Ground state of 26 particles with the inverse-cube repulsion 1/r³ on a prolate spheroid

26 identical classical particles lie on the spheroid ρ² + (z/1.5)² = 1 (ρ is the distance from the z axis). Each of the 325 pairs adds v = 1/r³, with r the straight-line distance. Enclose the lowest energy E₀ over all configurations.

Bounds are rounded outwards (lower ones down, upper ones up). Gaps come from the printed bounds.

The tangent in r² at r = 2.16 gives v ≥ 0.24807 − 0.031903r² (rounded outwards). All points lie in a ball of squared radius 2.25, so Σ_pairs r² ≤ 1521, and E₀ ≥ 32. A regular 26-gon at ρ = 1 has the distances 0.241, 0.479, 0.709, 0.929, 1.136, 1.326, 1.497, 1.646, 1.771, 1.87, 1.942, 1.985, 2. Unrounded, they give v = 71.38, 9.120, 2.803, 1.245, 0.6819, 0.4287, 0.2981, 0.2243, 0.1801, 0.1529, 0.1366, 0.1278, 0.1250, so E₀ ≤ 2258.

The best of 600 numerical descents (point group C2), with its particles grouped by place on the meridian, and with distances and energies from the unrounded positions:
particles | ρ | z | azimuths φ (°) | nearest r | Σv within
1 | 0.012 | 1.5 | 232 | 0.776 | 0
5 | 0.67 to 0.72 | 1.04 to 1.11 | 35 106 179 252 321 | 0.78 to 0.81 | 11.271
7 | 0.95 to 0.98 | 0.26 to 0.46 | 0 56 104 152 209 259 307 | 0.81 to 0.85 | 14.695
7 | 0.95 to 0.98 | −0.46 to −0.26 | 26 76 132 181 229 285 337 | 0.81 to 0.85 | 14.695
5 | 0.67 to 0.72 | −1.11 to −1.04 | 33 106 179 250 324 | 0.78 to 0.81 | 11.271
1 | 0.012 | −1.5 | 53 | 0.776 | 0
Pairs between rows add 118.580. The total, verified and rounded up, gives E₀ ≤ 170.6.

Let K(x, x′) = Σ_m K_m(s, s′) cos m(φ − φ′), s being the place on the meridian. If each K_m is a positive semidefinite form in a few functions of s, then Σ_ij K, with i = j included, is a sum of squares. Subtracting it and sharing the one-body terms among the pairs gives E₀ ≥ 325 min [v − 2K(x, x′) + W(x) + W(x′)] with W = −K(x, x)/25. With functions adapted to the trial configuration above, a semidefinite program picks K at sampled positions, and the minimum is then bounded rigorously on small cells that cover all positions. Its dual, the relaxed optimum, is a pair distribution that no configuration need have. The table gives its (uncertified) particle count and mean z in zones cut midway between the rows above. Gaps are relative to 26a|v′(a)| = 148, with a = 0.808 the median nearest distance.
functions for m = 0, 1, … | relaxed optimum | lower bound | gap | seconds
5 3 2 | 0.92 at 1.4, 4.55 at 1.16, 7.56 at 0.35, 7.91 at −0.38, 3.94 at −1.19, 1.12 at −1.39 | 113.6 | 39% | 4.5
7 4 4 2 1 | 1.61 at 1.43, 3.35 at 1.06, 8.46 at 0.44, 7.44 at −0.48, 3.3 at −1.02, 1.84 at −1.43 | 141.0 | 20% | 5.1
9 7 6 5 4 2 1 | 0.91 at 1.47, 5.32 at 1.03, 7.14 at 0.34, 6.5 at −0.38, 5.21 at −1.03, 0.92 at −1.47 | 166.5 | 2.8% | 6.2
13 11 10 8 7 6 5 3 2 | 0.95 at 1.45, 5.08 at 1.06, 7 at 0.37, 6.96 at −0.37, 5.14 at −1.07, 0.87 at −1.45 | 169.0 | 1.1% | 11
13 12 12 11 9 8 7 6 4 3 1 | 0.97 at 1.45, 4.97 at 1.07, 7.17 at 0.37, 6.92 at −0.38, 5.12 at −1.07, 0.85 at −1.46 | 169.1 | 1.0% | 12

A harmonic costs nothing on a thin ring where its own sum vanishes. On the trial's first row of 7, the unrounded angles give Σ_ij cos m(φ − φ′) = 0.001, 0.12, 0.02, 0.01, 0.66, 0.04, 46.02, 0.07, 2.34, 0.42 for m = 1 to 10. Of the best kernel's gap of 1.5 (with shares from unrounded values), 17% is the trial's Σ_ij K, led by m = 5 (6%) and m = 2 (5%). Passing from sampled positions to whole cells loses 34%, and the rest is pairs above the minimum.

The number n of particles with |z| < 1.5 cos(11π/32) ≈ 0.707 is 14 in the trial and 13.26 in the best kernel's relaxed optimum. Adding up the table's zones by their means would give 14.09, but the cut runs through a zone. Once n is fixed, pairs with two, one or no particles there can have separate minima. For n = 14 a new kernel gives 91 × 0.5202 + 168 × 0.5202 + 66 × 0.5204 ≥ 169.0. One more kernel is made for n = 0 to 13 together and one for n = 15 to 26 together (26 s in all), and each n takes the best bound from any kernel, the earlier ones included. That is 169.1 for every n. No value of n is ruled out. In all, 169.1 ≤ E₀ ≤ 170.6, a gap of 1.0% against the tangent's 94%.